Bounds on ground-state correlations in the extended Hubbard model of poly(p-phenylene methine)

An infinite chain of C7H5 units is modelled by one π orbital on each of the sites A, B, C, D, E, F, G (carbon). Each cell's bonds, with the far end's cell offset in brackets, are of three types:
  α: A–B, A–F, C–D, D–E, with t = 2.4
  β: B–C, E–F, with t = 2.4
  γ: D–G, G–A(1), with t = 2.2
Coordination numbers are 3 for A and D, and 2 for B, C, E, F and G.

  H = Σ_bonds [−t T_ij + V q_i q_j] + Σ_sites (U/2) q_i²,

with T_ij = Σ_σ (c†_iσ c_jσ + h.c.) and q_i = n_i − 1. Here V = 5 and U = 11. Energies are in eV. There is n = 1 electron per site, and e is the ground-state energy per site. What can be proved about ⟨q(A0)²⟩ and ⟨T(A0,B0)⟩ and about other local means, in any ground state averaged over the translations and point symmetries of H? Sites are named by position, so B1 is site B of cell 1.

Bounds and proved ranges are rounded outwards (lower ends down, upper ends up), and a tiny safety margin can shift even round values. Percentages and ratios come from the printed numbers.

Averaging also over spin rotations and the particle–hole symmetry changes none of the means bounded here. The state's expectation values (moments) have the given density, and obey four more kinds of constraint. Minimizing and maximizing a mean over all symmetric moments that do so is a semidefinite program, whose dual certifies the range.

Positivity: ⟨O†O⟩ ≥ 0 for every O on one bond, and for all linear combinations of the following. Operators are taken from windows: those of radius 0 to 5, counted in bonds, around the site A0 hold 1, 4, 7, 10, 13 and 15 sites. The largest supplies c_i; b_i. That of radius 2 supplies S_i; {n_i, n_i²}; c_i c_i; c†_i c_j; c_i c_j; ñ_i c_j; S_i c_j; c†_i c_j c_j; S_i S_j; S_i c_l. Here a pair i, j is a bond; l is two bonds from i; ñ_i = n_i − 1; b_iσ = (2n_i,−σ − 1)c_iσ; S is the spin. Adjoints and all spin components are included. Positivity is also imposed for all O on the sites A0 B0 F0, A0 B0 C0, C0 D0 G0 and D0 G0 A1. These involve 706 moments and give e ≥ −2.195.

Energy: a ground state lies below every trial state. Uncorrelated sites, filled at random so as to minimize just the on-site terms, have energy 0. A Hartree–Fock state (local spins up to 0.40, a net spin of 0.05 per site) gives e ≤ −1.567. Matrix-product states of bond dimension 16, 40 and 100 give e ≤ −1.859, −1.926 and −1.940. So the moments' energy is held below −1.940.

Stationarity: ⟨[H, O]⟩ = 0 for every number-conserving O. A search among O of low degree gave 14 independent equations with no new moments, raising the bound to −2.190.

Stability: the state is a ground state of H − μN for some chemical potential μ, so ⟨O†[H − μN, O]⟩ ≥ 0. This is imposed for linear combinations of one-site operators from the window of radius 2. Particle–hole symmetry allows μ = 0, so they may add or remove particles. For Hermitian O it is the sum rule ⟨[O, [H, O]]⟩ ≥ 0:
  O = q(A1) gives 4.8⟨T(A1,B1)⟩ + 2.2⟨T(G0,A1)⟩ ≥ 0.

The table has the proved ranges as constraints are added, and then as some are weakened again.
constraints | ⟨q(A0)²⟩ | ⟨T(A0,B0)⟩ | seconds
single bonds and energy | 0.023 to 0.989 | −0.582 to 2.000 | 0.2
positivity and energy | 0.187 to 0.826 | 0.500 to 1.280 | 5
+ stationarity | 0.261 to 0.781 | 0.546 to 1.239 | 6
+ stability | 0.261 to 0.781 | 0.546 to 1.239 | 6
all four, with the mean-field ceiling −1.567 | 0.156 to 0.881 | 0.207 to 1.334 | 6
no energy ceiling | 0.000 to 0.998 | −0.001 to 1.363 | 5
no energy ceiling and no stability | 0.000 to 1.000 | −1.388 to 1.391 | 5
For ⟨q(A0)²⟩, stationarity narrows the range by 19%. With no ceiling it is 1.9 times as wide. For ⟨T(A0,B0)⟩, stationarity narrows the range by 11%. With no ceiling it is 2.0 times as wide, and there stability cuts 51% of the range.

With all constraints, and P_ij = c†_i↑ c†_i↓ c_j↓ c_j↑ + h.c., the proved ranges are these, beside uncertified values.
mean | bonds apart | proved range | best trial state | mean field
⟨q(A0)²⟩ | 0 | 0.261 to 0.781 | 0.411 | 0.384
⟨q(G0)²⟩ | 0 | 0.078 to 0.851 | 0.296 | 0.182
⟨q(B0)²⟩ | 0 | 0.245 to 0.713 | 0.367 | 0.357
⟨T(A0,B0)⟩ | 1 | 0.546 to 1.239 | 0.975 | 1.053
⟨T(B0,C0)⟩ | 1 | 0.812 to 1.678 | 1.347 | 1.179
⟨T(G0,A1)⟩ | 1 | 0.327 to 1.317 | 0.944 | 0.677
⟨S(G0)·S(A1)⟩ | 1 | −0.373 to 0.083 | −0.185 | −0.080
⟨S(A0)·S(B0)⟩ | 1 | −0.303 to 0.024 | −0.170 | −0.166
⟨S(B0)·S(C0)⟩ | 1 | −0.472 to −0.037 | −0.310 | −0.197
⟨S(B0)·S(F0)⟩ | 2 | −0.326 to 0.157 | 0.045 | 0.072
⟨S(D0)·S(A1)⟩ | 2 | −0.327 to 0.155 | 0.026 | −0.037
⟨q(G0) q(A1)⟩ | 1 | −0.693 to −0.017 | −0.163 | −0.070
⟨q(B0) q(C0)⟩ | 1 | −0.658 to −0.120 | −0.241 | −0.177
⟨q(A0) q(B0)⟩ | 1 | −0.625 to −0.076 | −0.189 | −0.141
⟨q(A0) q(C0)⟩ | 2 | −0.097 to 0.584 | 0.082 | −0.004
⟨P(A0,B0)⟩ | 1 | −0.110 to 0.219 | 0.096 | 0.141

The sign of the spin correlation is antiferromagnetic for ⟨S(B0)·S(C0)⟩, and left open for ⟨S(G0)·S(A1)⟩, ⟨S(A0)·S(B0)⟩, ⟨S(B0)·S(F0)⟩ and ⟨S(D0)·S(A1)⟩. The ranges exclude none of the mean-field values. The energy itself is known to 13% of the 1.940 gained over the uncorrelated sites: −2.190 ≤ e ≤ −1.940 eV.